Ising model on the Lieb lattice, with J₁, W₁, W₂ and h

The infinite Lieb lattice consists of the integer points (x, y) with no odd coordinate (type A) or one (type B), with metric R² = x² + y². Each site has a spin σ = ±1, and H = Σ J σᵢσⱼ + Σ W σᵢσⱼσₖ − Σ h σᵢ, counting each pair once, with couplings labelled by symmetry class. W₁ acts on every image of the right triangle (0,0), (1,0), (0,1) (4/3 per site). W₂ acts on every image of the straight row (0,0), (1,0), (2,0) (2/3 per site).

class | R² | example | pairs per site
1 | 1 | (0,0) to (1,0), A–B | 4/3

Bound the ground-state energy per site, E₀, for (J₁, W₁, W₂, h) = (4, 1, 1, 1), (−12, 3, 2, 2) and (−3, −1, 1, 1).

With spatial averages M = ⟨σ⟩, C = ⟨σᵢσⱼ⟩ and T = ⟨σᵢσⱼσₖ⟩, the energy per site is E = (4/3)J₁C₁ + (4/3)W₁T₁ + (2/3)W₂T₂ − (1/3)hM_A − (2/3)hM_B. An inequality that holds in every state of a small cluster can be averaged over all the cluster's symmetry images. That makes it a linear constraint on these moments in any configuration, periodic or not. Below, a, b, c, … are the values on a cluster's sites, in order, and brackets give the classes of their pairs. Each step adds a constraint that the last optimum violates, and minimizes E again. The steps were picked from a wider search, with the final certificate known.

For (4, 1, 1, 1), E = −(1/3)M_A − (2/3)M_B + (16/3)C₁ + (4/3)T₁ + (2/3)T₂. Term by term, E ≥ −25/3 at the moments (M_A, M_B, C₁, T₁, T₂) = (1, 1, −1, −1, −1).
On the pair a (0,0), b (1,0) [types AB; in class 1], L₁ = ⟨(1−a)(1−b)⟩ = 1 − M_A − M_B + C₁ ≥ 0. It was −2 at the last optimum; now linear programming gives E ≥ −23/3 at (−1, 1, −1, −1, −1).
On the straight row a (0,0), b (1,0), c (2,0) [types ABA], add these lines, whose means follow the arrows:
  a + c → 2M_A
  ab + bc → 2C₁
  2abc → 2T₂
Over 2³ states the least sum is −2, so L₂ = 1 + M_A + C₁ + T₂ ≥ 0. It was −2; now E ≥ −7 at (1, −1, −1, −1, −1).
On (0,0), (1,0), (0,1) [types ABB], add:
  b + c → 2M_B
  ab + ac → 2C₁
  2abc → 2T₁
Over 2³ states the least sum is −2, so L₃ = 1 + M_B + C₁ + T₁ ≥ 0. It was −2; now E ≥ −19/3 at (−1, 1, −1, −1, 1).
The certificate is E + 19/3 = L₁ + (2/3)L₂ + (1/3)L₃ + (10/3)(1 + C₁) + (1 + T₁), in which no term is negative. From above, a search of periodic cells suggests σ = −1 on type A and σ = +1 on type B. Per cell 4 of 4 pairs are antiparallel, which matches the optimum, so E₀ = −19/3.
Relative to the ordering energy (a uniformly random configuration’s energy minus this one’s), 19/3, the gap went 32%, 21%, 11%, 0, and dropping one constraint reopens it to 32% (L₁), 21% (L₂) or 11% (L₃). For general couplings the multipliers are (2W₂ + h)/3 on L₁, 2W₂/3 on L₂, (2W₂ − h)/3 on L₃, (4J₁ − 6W₂)/3 on (1 + C₁) and (4W₁ − 2W₂ + h)/3 on (1 + T₁). Varying W₂ alone, the proof holds for 1/2 ≤ W₂ ≤ 5/2. Above 5/2 the structure is beaten by σ = +1 on type A and σ = −1 on type B, with moments (1, −1, −1, 1, −1).

For (−12, 3, 2, 2), E = −(2/3)M_A − (4/3)M_B − 16C₁ + 4T₁ + (4/3)T₂. With L₁ to L₃, E ≥ −70/3 at (1, 1, 1, −1, −1).
On the sites of L₃, add:
  −(b + c) → −2M_B
  −(ab + ac) → −2C₁
  2abc → 2T₁
Over 2³ states the least sum is −2, so L₄ = 1 − M_B − C₁ + T₁ ≥ 0. It was −2; now E ≥ −62/3 at (1, −1, 1, −1, −1).
On the sites of L₁, L₅ = ⟨(1−a)(1+b)⟩ = 1 − M_A + M_B − C₁ ≥ 0. It was −2; now E ≥ −58/3 at (−1, −1, 1, −1, −1).
The certificate is E + 58/3 = 2L₄ + (2/3)L₅ + (40/3)(1 − C₁) + 2(1 + T₁) + (4/3)(1 + T₂). Take σ = −1 everywhere. Per cell 0 of 4 pairs are antiparallel, which matches the optimum, so E₀ = −58/3.
Relative to the ordering energy, 58/3, the gap went 21%, 6.9%, 0, and dropping one constraint reopens it to 21% (L₄) or 6.9% (L₅). For general couplings the multipliers are h on L₄, h/3 on L₅, (−4J₁ − 4h)/3 on (1 − C₁), (4W₁ − 3h)/3 on (1 + T₁) and 2W₂/3 on (1 + T₂). Varying h alone, the proof holds for 0 ≤ h ≤ 4.

For (−3, −1, 1, 1), E = −(1/3)M_A − (2/3)M_B − 4C₁ − (4/3)T₁ + (2/3)T₂. With L₁ to L₅, E ≥ −7 at (1, 1, 1, 1, −1).
On the sites of L₂, add:
  −(a + c) → −2M_A
  −(ab + bc) → −2C₁
  2abc → 2T₂
Over 2³ states the least sum is −2, so L₆ = 1 − M_A − C₁ + T₂ ≥ 0. It was −2; now E ≥ −19/3 at (−1, 1, 1, 1, −1).
On the sites of L₁, L₇ = ⟨(1+a)(1−b)⟩ = 1 + M_A − M_B − C₁ ≥ 0. It was −2; now E ≥ −17/3 at (1, 1, 1, 1, 1).
The certificate is E + 17/3 = (2/3)L₆ + (1/3)L₇ + (1/3)(1 − M_B) + 3(1 − C₁) + (4/3)(1 − T₁). Take σ = +1 everywhere. Per cell 0 of 4 pairs are antiparallel, which matches the optimum, so E₀ = −17/3.
Relative to the ordering energy, 17/3, the gap went 24%, 12%, 0, and dropping one constraint reopens it to 24% (L₆) or 12% (L₇). As M_A = 1 + L₇ − (1 − M_B) − (1 − C₁), and M_A ≤ 1 always, any configuration within ε of E₀ has 1 − 3ε ≤ M_A ≤ 1.

The searches whose results were kept took 0.03 s, with candidate clusters and inequalities already listed.